The Hartree–Fock weight in thionyl fluoride, from energy moments

Thionyl fluoride, F₂OS, has the SMILES FS(F)=O, whose order numbers its heavy atoms. The conformer taken has these (x, y, z) in Å and their images under x → −x: F1 (1.16, −0.21, 0.74), S2 (0, 0.51, −0.10), O4 (0, −0.10, −1.39). Ĥ is the Coulomb Hamiltonian of 8 electrons (34 more are frozen) in 8 orbitals: 6a″² 13a′² 7a″² 14a′² of Hartree–Fock (RHF) in cc-pVDZ, and the span of their 4 most occupied MP2 natural virtuals. Its rounded integrals define a finite-basis problem, not the continuum one. Energies are in mEh, with totals counted from E(RHF) = −671.196 Eh. The Fock levels are 6a″ −672, 13a′ −602 (51% on O4), 7a″ −551 (77% on O4), 14a′ −494 (50% on O4), 15a′ 400 (62% on S2), 8a″ 413, 16a′ 551 (54% on S2) and 17a′ 1091. Percentages are uncertified weights of orbitals on atoms and, below, of vectors in excitations i → a of the RHF determinant (only the largest are listed).

ψ is the lowest of 900 ¹A′ states (in Cs), with energy E₀. Bound w = |⟨Φ|ψ⟩|², for the RHF determinant Φ, from its Lanczos coefficients a_k (diagonal) and b_k, which encode its energy moments, and a sharp floor under the second level. Bounds are rounded outwards. Widths are taken from the printed bounds; other table entries, intermediate steps and diagnostics use unrounded values.

As exceptions, (V/D)², the share of the variance and the share of the slack come from the printed numbers.

The second ¹A′ level (65% 14a′ → 15a′), rounded down, is β = 480. A verified Cholesky factorization of Ĥ − β plus a rank-one term proves that only ψ lies below it (this step needs the whole matrix, and is not timed below). So w is Φ's whole weight below 480. These are the heaviest excitations in ψ, each with the norm V and mean energy D of its part of ĤΦ, and the first-order weight (V/D)² (all uncertified):
excitation | coupling V | energy D | (V/D)² | weight in ψ
7a″² → 8a″² | 138 | 1264 | 0.012 | 0.0073
7a″ 14a′ → 15a′ 8a″ | 135 | 1394 | 0.0094 | 0.0055
13a′ 7a″ → 8a″ 16a′ | 140 | 1563 | 0.0080 | 0.0044
13a′ 14a′ → 15a′ 16a′ | 101 | 1443 | 0.0049 | 0.0028
14a′² → 15a′² | 70 | 1222 | 0.0033 | 0.0023

Their V² make up 51% of the variance, b₁² = 377.21². With a₁ = 0, Cantelli's inequality gives w ≥ 480²/(480² + 377.21²) ≈ 0.618. Next, a₂ = 2100.59, so the Ritz values are 1050.295 ∓ √(1050.295² + 377.21²) = −65.68 and 2166.27. As E₀ is below the first, averaging (Ĥ − 2166.27)² in Φ gives w ≤ (377.21² + 2166.27²)/2231.95² ≈ 0.971 (Gauss). For the other side, the pivots of the Lanczos matrix minus β start from d₁ = −480, with d₂ = 2100.59 − 480 + 377.21²/480 = 1917.0. Closing the chain with a* = β + b₂²/d₂ = 480 + 679.90²/1917.0 = 721.1 makes β an eigenvalue, with the levels −88, 480 and 2429.7 (Gauss–Radau) and the lowest eigenvector (1, −0.2332, 0.1960). No spectrum with these moments has less weight below β (Chebyshev–Markov–Stieltjes), so w ≥ 1/(1 + 0.2332² + 0.1960²) ≈ 0.915.

Repeating this for 9 steps (5 ms to find a_k and b_k), the lowest levels also enclose E₀ (Lehmann, Ritz). The last column uses the uncertified w = 0.96150:
k | a_k | b_k | d_k | a* | E₀ ≥ | E₀ ≤ | w ≥ | w ≤ | width/(1 − w)
1 | 0 | 377 | −480 | 184 | −296.5 | 0 | 0.618 | 1 | 9.9
2 | 2101 | 680 | 1917 | 721 | −88.0 | −65.6 | 0.915 | 0.971 | 1.5
3 | 3058 | 1203 | 2337 | 1100 | −73.7 | −70.3 | 0.953 | 0.965 | 0.31
4 | 2934 | 1513 | 1834 | 1729 | −72.18 | −71.24 | 0.9592 | 0.9631 | 0.10
5 | 3979 | 1902 | 2251 | 2088 | −71.81 | −71.50 | 0.9607 | 0.9623 | 0.042
6 | 3970 | 2030 | 1882 | 2669 | −71.73 | −71.61 | 0.96119 | 0.96184 | 0.017
7 | 4720 | 1896 | 2051 | 2233 | −71.696 | −71.657 | 0.96136 | 0.96163 | 0.0070
8 | 4407 | 1785 | 2175 | 1946 | −71.684 | −71.671 | 0.961448 | 0.961540 | 0.0024
9 | 3884 | 1589 | 1939 | 1782 | −71.6790 | −71.6754 | 0.961480 | 0.961511 | 0.00081

At k = 3, 71% of the slack is in the lower bound, whose spectrum puts 0.016 at 480. The true second level has 1.6×10⁻⁵, and the heaviest excited levels have 0.0025 at 607 (34% 7a″ → 8a″), 0.0060 at 1715 (17% 13a′ 7a″ → 8a″ 16a′) and 0.0043 at 2143 (8.3% 13a′ 7a″ → 8a″ 17a′), uncertified. Lowering β to 204 or 39 would leave w ≥ 0.930 or 0.808. Knowing E₀ = −71.68 would give Eckart's w ≥ 480/551.68 ≈ 0.870, and Gordon's w ≤ 1/(1 + (71.68/377.21)²) ≈ 0.966, and then [0.9549, 0.9627] at k = 2, [0.9604, 0.9619] at k = 3 and [0.96122, 0.96163] at k = 4.